Counting the levels of NLi⁹⁺ under −25/18 at R = 6

An electron in ℝ³ has H = −½Δ − 7/r_A − 3/r_B in atomic units, with A and B fixed 6 apart. How many states, not counting spin, lie below E = −25/18?

Intervals for energies are rounded outwards (lower ends down, upper ends up). The percentage comes from the printed numbers.

The united atom, of charge 10, has n < 6 there, or 1 + 4 + 9 + 16 + 25 = 55 states. The classical phase space holds 54.2. None of this is a proof.

With ξ = (r_A+r_B)/6, η = (r_B−r_A)/6 and axial angular momentum ±m, 2r_Ar_B(H + 25/18) splits into
X = −∂(ξ²−1)∂ + m²/(ξ²−1) + 25(ξ²−1) − 60ξ and Y = −∂(1−η²)∂ + m²/(1−η²) + 25(1−η²) − 24η.
Its positive prefactor keeps the number of negative directions, so each pair of eigenvalues with αᵢ + βⱼ < 0 is one level under −25/18, whose united-atom name has l = j+m and n = i+l+1. On Laguerre and Legendre series X and Y are diagonal plus squares. Dropping all squares gives αᵢ ≥ 10(2i+m+1) − m²/4 − 90 and βⱼ ≥ l(l+1) − 24. Keeping the squares among the first N and L coefficients raises these floors, and setting the other coefficients to zero gives ceilings. That brackets the number of levels at each m:
N | L | m=0 | m=1 | m=2 | m=3 | m=4 | m≥5 | states | time
0 | 0 | 0–41 | 0–31 | 0–21 | 0–15 | 0–8 | 0–5 | 0–201 | 1 ms
2 | 3 | 6–36 | 5–25 | 4–18 | 2–9 | 1–4 | 0–1 | 30–150 | 8 ms
3 | 5 | 12–28 | 9–19 | 5–9 | 2–3 | 1 | 0 | 46–92 | 10 ms
4 | 7 | 15–22 | 10–12 | 6 | 2 | 1 | 0 | 53–64 | 10 ms
5 | 9 | 15–17 | 10 | 6 | 2 | 1 | 0 | 53–55 | 10 ms
6 | 12 | 16 | 10 | 6 | 2 | 1 | 0 | 54 | 20 ms

Here are the eigenvalues, each certified to a unit in its last place, and the last β with which each α has a negative sum. All of them grow with m, so the first empty m ends the list.
m = 0: α = −57.1, −44.7, −27.1, −5.7, 18.7, …; β = −12.7, 8.3, 24.7, 29.5, 36.2, 45.0, 56.4, 69.9, …. −57.1 pairs up to 56.4 (1sσ to 7iσ); −44.7 pairs up to 36.2 (2sσ to 6gσ); −27.1 pairs up to 24.7 (3sσ to 5dσ); −5.7 pairs up to −12.7 (4sσ).
m = 1: α = −52.7, −37.1, −17.4, 5.6, …; β = −1.3, 17.8, 31.0, 36.4, 45.3, 56.6, …. −52.7 pairs up to 45.3 (2pπ to 6hπ); −37.1 pairs up to 36.4 (3pπ to 6gπ); −17.4 pairs up to −1.3 (4pπ).
m = 2: α = −47.7, −29.4, −7.8, …; β = 10.3, 27.3, 38.1, 46.1, 57.2, …. −47.7 pairs up to 46.1 (3dδ to 6hδ); −29.4 pairs up to 27.3 (4dδ, 5fδ).
m = 3: α = −42.1, −21.7, …; β = 22.2, 37.2, 47.6, …. −42.1 pairs up to 37.2 (4fφ, 5gφ).
m = 4: α = −36.2, −13.8, …; β = 34.5, 48.2, …. −36.2 pairs up to 34.5 (5gγ).
m = 5: α = −30.0, …; β = 47.4, …. No sum is negative.
That makes exactly 16 + 2×(10 + 6 + 2 + 1) = 54 states.

Compared with the united atom, 6hπ, 6hσ, 6hδ, 6gπ, 6gσ and 7iσ have sunk below −25/18 while 5sσ, 5pσ, 5pπ, 5dπ, 5dδ and 5fφ have risen above −25/18. The last level in is 6gπ, in [−1.4079, −1.4078], and the first out is 5dπ, in [−1.3804, −1.3803]. Phase space was 0.37% too high.

At R = 3, X's last terms become 6.25(ξ²−1) − 30ξ, and Y's 6.25(1−η²) − 12η.
m = 0: α = −37.1, −29.2, −20.9, −9.3, 5.0, 21.4, …; β = −5.8, 5.3, 12.0, 16.5, 24.0, 33.7, 45.6, …. −37.1 pairs up to 33.7 (1sσ to 6hσ); −29.2 pairs up to 24.0 (2sσ to 6gσ); −20.9 pairs up to 16.5 (3sσ to 6fσ); −9.3 pairs up to 5.3 (4sσ, 5pσ); 5.0 pairs up to −5.8 (5sσ).
m = 1: α = −36.6, −26.9, −16.1, −2.9, 12.5, …; β = 0.7, 10.1, 16.6, 24.1, 33.8, 45.6, …. −36.6 pairs up to 33.8 (2pπ to 6hπ); −26.9 pairs up to 24.1 (3pπ to 6gπ); −16.1 pairs up to 10.1 (4pπ, 5dπ); −2.9 pairs up to 0.7 (5pπ).
m = 2: α = −35.44, −24.11, −11.53, 3.08, …; β = 7.55, 16.24, 24.21, 33.93, 45.74, …. −35.44 pairs up to 33.93 (3dδ to 6hδ); −24.11 pairs up to 16.24 (4dδ, 5fδ); −11.53 pairs up to 7.55 (5dδ).
m = 3: α = −33.9, −21.1, −7.0, …; β = 15.2, 24.3, 34.2, …. −33.9 pairs up to 24.3 (4fφ, 5gφ); −21.1 pairs up to 15.2 (5fφ).
m = 4: α = −32.1, −17.9, …; β = 24.2, 34.5, …. −32.1 pairs up to 24.2 (5gγ).
m = 5: α = −30.0, …; β = 34.7, …. No sum is negative.
That makes exactly 18 + 2×(12 + 7 + 3 + 1) = 64 states. From R = 6, the list gains 5fφ, 5dδ, 5dπ, 5pπ, 5pσ, 5sσ and 6fσ but loses 7iσ.

At R = 12, X's last terms become 100(ξ²−1) − 120ξ, and Y's 100(1−η²) − 48η.
m = 0: α = −105.8, −74.0, −37.2, 3.6, 47.9, …; β = −26.6, 14.2, 50.9, 64.2, 82.4, 92.9, 105.4, 115.2, …. −105.8 pairs up to 105.4 (1sσ to 7iσ); −74.0 pairs up to 64.2 (2sσ to 5fσ); −37.2 pairs up to 14.2 (3sσ, 4pσ); 3.6 pairs up to −26.6 (4sσ).
m = 1: α = −91.2, −56.7, −17.8, 24.8, …; β = −5.2, 33.7, 68.0, 80.1, 96.0, …. −91.2 pairs up to 80.1 (2pπ to 5gπ); −56.7 pairs up to 33.7 (3pπ, 4dπ); −17.8 pairs up to −5.2 (4pπ).
m = 2: α = −76.2, −39.3, 1.6, …; β = 16.3, 53.1, 84.8, …. −76.2 pairs up to 53.1 (3dδ, 4fδ); −39.3 pairs up to 16.3 (4dδ).
m = 3: α = −61.0, −21.9, …; β = 37.9, 72.5, …. −61.0 pairs up to 37.9 (4fφ).
m = 4: α = −45.6, …; β = 59.6, …. No sum is negative.
That makes exactly 14 + 2×(7 + 3 + 1) = 36 states. From R = 6, the list loses 5gγ, 5gφ, 5gδ, 5fδ, 5fπ, 5dσ, 6hδ, 6hπ, 6gπ and 6gσ.